Model of an ion on its first red and second blue sidebands with a Stark term: bounds on ⟨σz⟩

A doublet (σz = ±1, σ₊ = σ₋† = |↑⟩⟨↓|) couples to an untruncated oscillator a. In units of a's quantum,
H = a†a + 0.1σz − 0.1σz a†a + (aσ₊ + a†σ₋) + 0.25(a†²σ₊ + a²σ₋).
Enclose ⟨σz⟩ in the lowest of the states that H connects to |0,↓⟩ (no quanta).

Bounds are rounded outwards (lower ones down, upper ones up), and pivots are rounded down. Widths come from the printed numbers.

aσ₊ annihilates |0,↓⟩, and a†²σ₊ and a†σ₋ alternately generate |0,↓⟩, |2,↑⟩, |3,↓⟩, |5,↑⟩, |6,↓⟩, …. In this chain d(n) = ⟨n|H|n⟩ and β(n) = ⟨n−1|H|n⟩², counting sites from 0.
|3j,↓⟩: d(2j) = 3j − 0.1 + 0.1(3j) = 3.3j − 0.1, β(2j) = 3j.
|3j+2,↑⟩: d(2j+1) = (3j+2) + 0.1 − 0.1(3j+2) = 2.7j + 1.9, β(2j+1) = 0.0625(3j+2)(3j+1).
Thus d = −0.1, 1.9, 3.2, 4.6, 6.5, 7.3, 9.8, 10, … and β = 0, 0.125, 3, 1.25, 6, 3.5, 9, 6.875, ….

The lowest state is a trial state for H + εσz, whose lowest level therefore obeys E(ε) ≤ E(0) + ε⟨σz⟩. So E(0) is needed from above, and E(±ε) from below. The state ψ = (100, −31, 17, −5, 2) has Σψ² = 11279 and Σdψ² = −1000 + 1825.9 + 924.8 + 115 + 26 = 1891.7, and the links subtract 2(3100√0.125 + 527√3 + 85√1.25 + 10√6) ≥ 4256.6, so ⟨H⟩ ≤ (1891.7 − 4256.6)/11279 ≤ −0.2096. Its own value of σz, (−10000 + 961 − 289 + 25 − 4)/11279 ≈ −0.825, is no bound.

For ε = 0.05, d(2j) = 3.3j − 0.15 and d(2j+1) = 2.7j + 1.95. For any weight q > 0, a link can lower the energy by at most qψ(n)² + (β/q)ψ(n−1)², by a completed square. So H ≥ diag R, with R(n) = d(n) − q(n) − β(n+1)/q(n+1) and q(0) = 0. The weights q(2j) = 0.625(3j) and q(2j+1) = 0.625(3j+2) give
R(2j) = 3.3j − 0.15 − 0.625(3j) − 0.1(3j+1) = 1.125j − 0.25,
R(2j+1) = 2.7j + 1.95 − 0.625(3j+2) − 1.6 = 0.825j − 0.9.
Beyond site 4, R(n) ≥ R(5) = 0.75 ≥ x = −0.2519, so there the pivots of H − x, eliminated inwards by p(n) = d(n) − x − β(n+1)/p(n+1), are at least q(n). From q(5) = 5, rounding down:
p(4): 6.7019 − 3.5/5 → 6.0019
p(3): 4.9019 − 6/6.0019 → 3.9022
p(2): 3.4019 − 1.25/3.9022 → 3.0815
p(1): 2.2019 − 3/3.0815 → 1.2283
p(0): 0.1019 − 0.125/1.2283 → 0.0001
All are positive, so E(0.05) ≥ −0.2519.

For ε = −0.05, d(2j) = 3.3j − 0.05 and d(2j+1) = 2.7j + 1.85. The same q gives R(2j) = 1.125j − 0.15 and R(2j+1) = 0.825j − 1. Beyond site 4, R(n) ≥ R(5) = 0.65 ≥ x = −0.1696, and from q(5) = 5:
p(4): 6.7196 − 3.5/5 → 6.0196
p(3): 4.7196 − 6/6.0196 → 3.7228
p(2): 3.4196 − 1.25/3.7228 → 3.0838
p(1): 2.0196 − 3/3.0838 → 1.0467
p(0): 0.1196 − 0.125/1.0467 → 0.0001
So E(−0.05) ≥ −0.1696.

Hence ⟨σz⟩ ≥ (−0.2519 + 0.2096)/0.05 = −0.846 and ⟨σz⟩ ≤ (−0.2096 + 0.1696)/0.05 = −0.8. With more digits in the energies:
last site kept | ε | lower | upper | width/range of σz
2 | ±0.1 | −0.95 | 0.23 | 0.59
2 | ±0.01 | −1.79 | 0.15 | 0.97
2 | ±0.001 | −10.5 | 8.8 | 9.7
4 | ±0.1 | −0.849 | −0.793 | 0.028
4 | ±0.01 | −0.851 | −0.798 | 0.027
4 | ±0.001 | −1.06 | −0.58 | 0.24
10 | ±0.1 | −0.847 | −0.795 | 0.026
10 | ±0.01 | −0.8268 | −0.8217 | 0.0026
10 | ±0.001 | −0.82458 | −0.82407 | 2.6e-4

The curvature −E″(0) ≈ 0.50 adds about 0.50|ε| to the width at small ε, while errors in the energies are divided by |ε|. From the row with last site 10 and ε = ±0.001, −0.82458 ≤ ⟨σz⟩ ≤ −0.82407.